A strict-correlation bound on the ground state of three electrons hopping on 7 sites of a square lattice

A finite lattice model has three spin-polarized electrons, at most one per site. The sites are A (0,0), B (1,0), C (0,1), D (1,1), E (2,1), F (0,2), G (1,2):

  A B
  C D E
  F G

The Coulomb pair energy 60/r is rounded to w = 60, 42, 30, 27 at squared distances r² = 1, 2, 4, 5. A uniform field, adding 3 per unit of the first coordinate, gives the rounded site energies v = A 0, B 3, C 0, D 3, E 6, F 0, G 3. With n_i counting the particles on site i, the Hamiltonian is Ĥ = T + Σ v_i n_i + W, where W is the total repulsion and T hops with amplitude −t = −10 along the bonds AB, AC, BD, CD, CF, DE, DG, FG. E₀ is its lowest eigenvalue.

Bounds are rounded outwards (lower ones down, upper ones up). Gaps come from the printed numbers.

The pair energies are
   B  C  D  E  F  G
A 60 60 42 27 30 27
B    42 60 42 27 30
C       60 30 60 42
D          60 42 60
E             27 42
F                60

Upper bounds. Without hopping, the best configuration (list of occupied sites) is AEF, with repulsion 27 + 30 + 27 = 84 and site energy 6, so E₀ ≤ 90. A trial vector from diagonalizing 35 states gives E₀ ≤ 71.26, with ⟨n⟩ = A 0.76, B 0.18, C 0.11, D 0.12, E 0.88, F 0.76, G 0.18 (rounding makes them total 2.99). Gaps are relative to the 18.74 that hopping gains.

Lower bounds. For any potential u, Ĥ = (T + Σ (v_i + u_i) n_i) + (W − Σ u_i n_i). The first part describes free fermions, and is at least the sum of its lowest filled levels, which are rounded down here. The second is classical, and is at least its minimum over the 35 configurations.
1. Take u = 0. The filled levels sum to −23.55 − 8.62 − 5.46 = −37.63. The classical minimum is 84, at AEF. So E₀ ≥ 46.37 (gap 133%).
2. Take u = −v, which leaves bare hopping. The filled levels sum to −25.25 − 10.00 − 7.93 = −43.18. The classical minimum is 84 + 6 = 90, at AEF. So E₀ ≥ 46.82 (gap 130%).
3. Take the mean field of the trial occupations, Σ_{j≠i} w_ij ⟨n_j⟩, rounded and shifted: u = (7, 53, 73, 78, 0, 7, 53). The filled levels sum to 1.91 + 4.74 + 5.03 = 11.68. The classical minimum is 114 − 179 = −65, at BCG. So E₀ ≥ −53.32 (gap 665%).
4. Maximize over u, which is Kohn–Sham theory with the strictly correlated functional, and round: u = (0, 12, 14, 38, 8, 0, 12). The filled levels sum to −13.40 − 5.00 + 8.94 = −9.46. The classical minimum is 114 − 38 = 76, at ADF (tied with AEF, AEG, BCG and BEF). So E₀ ≥ 66.54 (gap 25%).

Before u is rounded, mixtures of the free ground states and of the classical minima share one density, A 0.75, B 0.25, C 0.23, D 0.19, E 0.58, F 0.75, G 0.25 (uncertified). The determinant of the filled levels is itself a trial state, with energy at most 77.6. The gap of 4.72 has two sources: the trial vector lies 2.26 above step 4's sum of levels and 2.46 above its classical minimum. Eight of the vector's likeliest configurations are
configuration | repulsion W | Σu | W − Σu above its minimum | probability
AEF | 27 + 30 + 27 = 84 | 8 | 0 | 0.505
AEG | 27 + 27 + 42 = 96 | 20 | 0 | 0.121
BEF | 42 + 27 + 27 = 96 | 20 | 0 | 0.121
ADF | 42 + 30 + 42 = 114 | 38 | 0 | 0.070
ACE | 60 + 27 + 30 = 117 | 22 | 19 | 0.035
CEF | 30 + 60 + 27 = 117 | 22 | 19 | 0.035
BEG | 42 + 30 + 42 = 114 | 32 | 6 | 0.022
BCE | 42 + 42 + 30 = 114 | 34 | 4 | 0.014

Changing the hopping, with u optimized anew and each gap relative to that hopping's gain:
t | E₀ ≥, with u = 0 | E₀ ≥, best u | E₀ ≤ | gap
1 | 83.0 | 89.688 | 89.770 | 36%
3 | 75.9 | 87.19 | 87.98 | 39%
10 | 46.3 | 66.54 | 71.26 | 25%
30 | −39.7 | −13.88 | −4.88 | 9.5%
100 | −341.8 | −313.42 | −302.17 | 2.9%